The transverse-field Ising model on a ring of 10 with third-neighbour bonds, at Γ = 1.5

With Pauli matrices on 10 sites, H = C − Γ Σ Xᵢ and C = Σ J ZᵢZⱼ over 20 bonds:
J = 1 on the path 1–2–…–10, 1–4, 1–8, 1–10, 2–5, 2–9, 3–6, 3–10, 4–7, 5–8, 6–9, 7–10
Bound the lowest energy E₀.

Bounds are rounded outwards (lower ones down, upper ones up), and the values g(b) are rounded down before they are summed. Errors come from the printed bounds.

C is least, −20, in 2 configurations, such as {1,3,5,7,9} down. So −20 − 10×1.5 = −35 ≤ E₀ ≤ −20. Give each site half of its bonds' energy, of size at most ½Σ|J|. Xᵢ anticommutes with that, so E₀ ≥ −10×√(1.5² + 2²) ≥ −25.000.

No off-diagonal element is positive, so E₀ ≥ min Hψ/ψ over configurations, for any ψ > 0 (Barta). Take ψ = r^(C/2) with r = 0.76. If flipping site i raises C by 2bᵢ, then Hψ/ψ = Σ g(bᵢ) with g(b) = −b/2 − 1.5×0.76ᵇ, which is at least −2.501 at b = 4, −1.867 at 2, −1.5 at 0, −1.597 at −2, −2.497 at −4. The worst configuration at each value of C:
C | configurations | down spins of the worst | Hψ/ψ
−20 | 2 | {1,3,5,7,9} | 10g(4) ≥ −25.01
−12 | 20 | {1,3,5,7} | 5g(4) + 4g(2) + g(−4) ≥ −22.47
−8 | 40 | {1,2,3,5,7} | 2g(4) + 6g(2) + 2g(−2) ≥ −19.398
−4 | 250 | {1,3,5} | 3g(4) + 2g(2) + 3g(0) + 2g(−4) ≥ −20.731
0 | 400 | {1,2,3,5} | 4g(2) + 3g(0) + 2g(−2) + g(−4) ≥ −17.659
4 | 250 | {1,3} | 2g(4) + 3g(0) + 2g(−2) + 3g(−4) ≥ −20.187
8 | 40 | {1,2} | 2g(2) + 6g(−2) + 2g(−4) ≥ −18.31
12 | 20 | {1} | g(4) + 4g(−2) + 5g(−4) ≥ −21.374
20 | 2 | {} | 10g(−4) ≥ −24.97
So Barta's bound is E₀ ≥ −25.01.

The eigenvector certifies −22.85131 ≤ E₀ ≤ −22.85130. It has mean X ≈ 0.39, and weight ≈ 0.69 on the 2 minima of C. Optimized Barta and Rayleigh bounds, with sizes counted after symmetry, and errors from that upper end relative to the 2.8513 that it gains below −20:
  log ψ ∝ C (1 parameter): −25.001 (75%) and −22.520 (12%)
  + ZᵢZⱼ at distance 2 (2 parameters): −23.292 (15%) and −22.721 (4.6%)
  + all ZᵢZⱼ (3 parameters): −23.152 (11%) and −22.740 (3.9%)
  + any function of each bᵢ (5 parameters): −22.903 (1.8%) and −22.837 (0.50%)
Minimizing ⟨H⟩ subject only to ⟨O†O⟩ ≥ 0 needs no enumeration. It gives −23.210 (13%; 10 moments) with O spanned by 1 and single Paulis, −23.210 (13%; 15 moments) with bond ZZ too and −22.888 (1.3%; 58 moments, 0.4 s) with all bond strings.

The two simple lower bounds at other fields, each retuned:
Γ | anticommutation ≥ | r | Barta ≥ | E₀ ≤
0.25 | −20.16 | 0.5 | −20.16 | −20.07
1 | −22.37 | 0.697 | −22.38 | −21.25
3 | −36.06 | 0.8553 | −36.06 | −32.34
10 | −101.99 | 0.9516 | −102.01 | −100.51